An electron in a disc with a magnetic field and a flux line: local-energy bounds

In effective atomic units, H = ½(−i∇ + A)² acts in the 2D continuum region r < 3, with ψ = 0 at r = 3. The vector potential A_φ = 0.125r + 0.25/r describes a uniform field B = 0.25 and a line of 0.25 flux quanta at the centre. States go as e^(imφ). The wave function is regular at r = 0. Bound E, the lowest level with m = 0, from both sides. Levels are counted within that sector.

Bounds, including intermediate ones, are rounded outwards (lower ones down, upper ones up). Gaps and shortfalls come from the printed numbers.

Here ½(m/r + A_φ)² = 0.03125/r² + 0.03125 + 0.0078125r², so the kinetic energy has angular momentum 1/4. Since 0.03125 + 0.0078125r² ≥ 0.03125, and the lowest level without it is at least 0.4296, E ≥ 0.4608.

Put r = 3x and write the radial function as r^(1/4) f(x). On 0 < x < 1,
  Hf = [−64x f″ − 96f′ + (36x + 81x³)f]/(1152x).
The boundary condition is f(1) = 0. If f > 0 inside, E lies between the extremes of the local energy e = Hf/f (Barta). For e to stay finite, f needs f′(0) = 0 and f″(1) = −(3/2)f′(1).

Degree 3 allows:
  f = (1 − x)(11 + 11x − 10x²) = 11 − 21x² + 10x³,
  f′ = −42x + 30x²,
  f″ = −42 + 60x,
  1152x·Hf = 7116x − 6720x² + 135x³ + 360x⁴ − 1701x⁵ + 810x⁶,
  e = (2372 + 132x + 177x² + 297x³ − 270x⁴)/(4224 + 4224x − 3840x²).
Expand both polynomials in x^j(1 − x)^(4 − j):
j | numerator | denominator | ratio
0 | 2372 | 4224 | 0.562
1 | 9620 | 21120 | 0.455
2 | 14805 | 34176 | 0.433
3 | 10535 | 21888 | 0.481
4 | 2708 | 4608 | 0.588
The denominators are positive, so f has no other zero and e is a weighted mean of the ratios. Rows 2 and 4 prove 0.433 ≤ E ≤ 0.588. Subdivision sharpens that to 0.464 ≤ E ≤ 0.588, with e least near x = 0.45.

Degree 5 does better:
  f = (1 − x)(26 + 26x − 16x² − 17x³ + 9x⁴) = 26 − 42x² − x³ + 26x⁴ − 9x⁵,
  f′ = −84x − 3x² + 104x³ − 45x⁴,
  f″ = −84 − 6x + 312x² − 180x³,
  1152x·Hf = 14376x + 672x² − 29358x³ + 15804x⁴ − 2466x⁵ − 405x⁶ + 2106x⁷ − 729x⁸,
  e = (4792 + 5016x − 4770x² + 498x³ − 324x⁴ − 459x⁵ + 243x⁶)/(9984 + 9984x − 6144x² − 6528x³ + 3456x⁴).
Expand both polynomials in x^j(1 − x)^(6 − j):
j | numerator | denominator | ratio
0 | 4792 | 9984 | 0.4800
1 | 33768 | 69888 | 0.4832
2 | 92190 | 193536 | 0.4763
3 | 127418 | 268416 | 0.4747
4 | 94590 | 196608 | 0.4811
5 | 35139 | 72576 | 0.4842
6 | 4996 | 10752 | 0.4647
Rows 6 and 5, rounded outwards, prove 0.4646 ≤ E ≤ 0.4842.

The next level in the sector is Δ ≈ 1.51 higher. Polynomials fitted to flatten e about a numerical solution's energy, checked exactly, give:
degree | lower | upper | gap/Δ | seconds
5 | 0.4751 | 0.4820 | 0.0046 | 0.007
7 | 0.47844 | 0.47862 | 1.2e-4 | 0.01
9 | 0.4785277 | 0.4785309 | 2.1e-6 | 0.01
11 | 0.478529247 | 0.478529285 | 2.5e-8 | 0.02

At E ≈ 0.47853 the eigenfunction's series begins 1 − 1.61x² + 0.791x⁴, and f/26 begins 1 − 1.62x² − 0.0385x³ + x⁴ − 0.346x⁵. The printed f of degree 5 has ⟨r⟩ ≈ 1.388, against 1.389 for the eigenfunction (both uncertified). Its bounds are 0.013 Δ apart, while its mean energy is only 1.4e-7 Δ above E (from unrounded values). The comparison bound falls short of the best upper bound by 0.012 Δ (potential's minimum).

The sector's lowest level of H + gr² is concave in g, with slope ⟨r²⟩. Local-energy bounds put it above 0.4807732 at g = 0.001, above 0.4762818 at g = −0.001 and below 0.4785293 at g = 0. The two chords give 2.2439 ≤ ⟨r²⟩ ≤ 2.2475.